Delsarte–Yudin bounds for 22 pure states on ℂP⁴ with the Coulomb repulsion 1/r

N = 22 pure states of a system with 5 levels act as classical particles. Unit vectors x and y have the distance r = √(1 − |⟨x,y⟩|²). The energy E sums 1/r over all 231 pairs, and E₀ is its minimum.

Bounds are rounded outwards (lower ones down, upper ones up). Gaps come from the printed bounds.

With t = |⟨x,y⟩|², a pair has f(t) = 1/(1 − t)^(1/2). The zonal polynomials of ℂP⁴ are P₁ = (5t − 1)/4, P₂ = (21t² − 12t + 1)/10, P₃ = (84t³ − 84t² + 21t − 1)/20, P₄ = (330t⁴ − 480t³ + 216t² − 32t + 1)/35, … By the addition theorem, each structure factor S_k = 1 + (1/11) Σ_pairs P_k(t) is a sum of squares. For h = Σ c_k P_k,
E = 242 c₀ − 11 h(1) + Σ_pairs (f − h) + 11 Σ_(k≥1) c_k S_k,
so E₀ ≥ 242 c₀ − 11 h(1) if h ≤ f and c₁, c₂, … ≥ 0.

Where should h touch f? The uniform moments are ⟨t^j⟩ = 1/5, 1/15, … If S₁ to S_m vanished, a particle's 21 partners would have Σ t^j = 22⟨t^j⟩ − 1 = 17/5, 7/15, … up to j = m. Rule m, the Gauss or Radau quadrature for these sums, puts w partners at each root t of a polynomial. As f's derivatives are nonnegative, its Hermite interpolant there is an h ≤ f. Each has c_k ≥ 0, and proves E₀ ≥ 11 Σ w f. The last column is the rule's own 1 + Σ w P_(m+1)(t), which no real configuration can make negative. All entries are calculated from the unrounded t and w.
m | polynomial | t (w) | f(t) | lower bound | S_(m+1)
1 | 105t − 17 | 0.162 (21) | 1.092 | 252.3279 | 0.18
At m = 2 the rule needs w = −3.8 at t = 0. Rule 1 has S₃ = 1.6, S₄ = 0.80, S₅ = 0.98, S₆ = 1.1, S₇ = 0.93, and nothing negative up to k = 12, so by duality those degrees add nothing.

The tangent at t = 0.16 is, to 6 decimals,
h = 1.091089 + 0.649458(t − 0.16)
= 0.987176 + 0.649458t
= 1.117068 + 0.519566 P₁.
Here f − h = (t − 0.16)² f⁽²⁾(ξ)/2 ≥ 0, h(1) = 1.636634 and E₀ ≥ 252.327.

The best of 1000 numerical descents has, numerically, 2 kinds of site (21 + 1). Its pairs lie at t = 0.144 (×63), 0.150 (×63), 0.169 (×21), 0.181 (×63), 0.190 (×21), where f = 1.081, 1.085, 1.097, 1.105, 1.111 (at the unrounded t). Its verified energy gives 252.3279 ≤ E₀ ≤ 252.3779. Random positions average 264.00, so the correlation energy (the amount that the upper bound saves) is 11.62. Relative to the correlation energy, the gap is 0.43% at degree 1.

Of the remaining gap of 0.0500, Σ (f − h) supplies 82.1% (all shares are uncertified, and from unrounded values). Here the trial's pairs are assigned to the relaxed optimum's nearest shell in t:
r | partners, relaxed | partners, trial | share of gap
0.915 | 21.0 | 21 | 82.1%
The S_k supply 17.9%. Forbidding P_k at degree 1 adds the last column to the relative gap. A 0 means zero within the solvers' tolerance.
k | c_k | relaxed S_k | trial S_k | share of gap | loss
1 | 0.521 | 0 | 0.0016 | 17.9% | 184%

No slack term can exceed the gap, so a ground state has every r ≥ 0.76 (by interval bounds on the last f − h; the trial's least is 0.900) and S₁ ≤ 0.0500/(11c₁) ≤ 0.0088.